Two bosons and an impurity in a one-dimensional trap

Two identical bosons A of mass 1 and an atom B of mass 1 move on a continuous line, each in a harmonic trap with ħ = ω = 1. Pairs repel by gδ(x − x′), with g(AA) = 0 and g(AB) = 1. E is the lowest level of odd parity of the internal motion, without the centre of mass's ½.

Bounds are rounded outwards (lower ones down, upper ones up). Gaps come from the printed numbers.

In mass-scaled coordinates this is a plane oscillator, where a pair of reduced mass μ makes a δ line of strength γ = g√μ: 1√(1/2) = 0.70711 for AB. Each ordering fills a wedge of angle φ, with cos²φ = (1/2) × (1/2)/1² = 1/4 (60.00°) for AAB and cos²φ = (1/2) × (1/2)/1² = 1/4 (60.00°) for ABA. Free levels are 2, 4, 4, 6, 6, 6, 8, 8, …, and hard cores on all three pairs give 1 + 180°/60.00° in AAB, so 2 ≤ E ≤ 4.

In the free state with (1, 0) quanta along and across AA, √π V = 2 × 0.70711 × 1/4 ≈ 0.354, so first order estimates 2 + 0.354/√π = 2.200.

Weinstein weakens each line by letting it act on only n Hermite modes. With G their free resolvent, each negative eigenvalue of 1/γ + G(ε) is a level lifted above ε. Take ε = 2.14 and the mode x exp(−x²/2), which leaves 0.64 for the motion across. On one line G = Γ(−0.07)/2Γ(0.43) = −3.6245. Between lines whose directions differ by θ, √π G = Σⱼ C(2j, j) 4⁻ʲ cos²ʲ⁻¹θ (cos²θ − 2j sin²θ)/(2j + 2 − ε):
AB and the other AB, θ = 180° − 60.00°: −√(1/4) × [−1/0.14 − (5/8)/1.86 − (33/128)/3.86 − (85/1024)/5.86 − 0.0246/7.86 + …], so the whole series gives G = 2.1337.
On the normalized sum of the AB modes, 1/γ + G = 1.4142 − 3.6245 + 2.1337 ≈ −0.077. Of one free level under 2.14, none can stay, so E ≥ 2.14. At 2.19, 0.462 lifts zero of one, too few.

Rayleigh–Ritz with polynomials in each wedge's polar coordinates gives upper bounds. Gaps are relative to the shift from 2, about 0.146.
n | trial functions | lower | upper | gap | time
1 | 4 | 2.145 | 2.156 | 7.5% | 20 ms
2 | 12 | 2.14577 | 2.14626 | 0.34% | 20 ms
4 | 40 | 2.145832 | 2.145849 | 0.012% | 30 ms
8 | 84 | 2.1458426 | 2.1458451 | 0.0017% | 40 ms
16 | 180 | 2.14584456 | 2.14584500 | 0.00030% | 70 ms
So 2.14584456 ≤ E ≤ 2.14584500.

The same methods enclose the other low levels of this symmetry.
level | free | bounds (lower at n = 8) | all cores hard
second | 4 | [4.119731, 4.119738] | 3 + 180°/60.00° ≈ 6.000 in AAB
third | 4 | [4.438956, 4.438957] | 1 + 360°/60.00° ≈ 7.000 in AAB
fourth | 6 | [6.097274, 6.097275] | 1 + 360°/60.00° ≈ 7.000 in ABA
fifth | 6 | [6.104406, 6.104418] | 5 + 180°/60.00° ≈ 8.000 in AAB
sixth | 6 | [6.419769, 6.419770] | 3 + 360°/60.00° ≈ 9.000 in AAB

Scaling all couplings:
g(AB) | lower at n = 16 | upper
0.1 | 2.0192597 | 2.0192598
0.5 | 2.0844364 | 2.0844365
2 | 2.2279768 | 2.2279792
10 | 2.406229 | 2.406268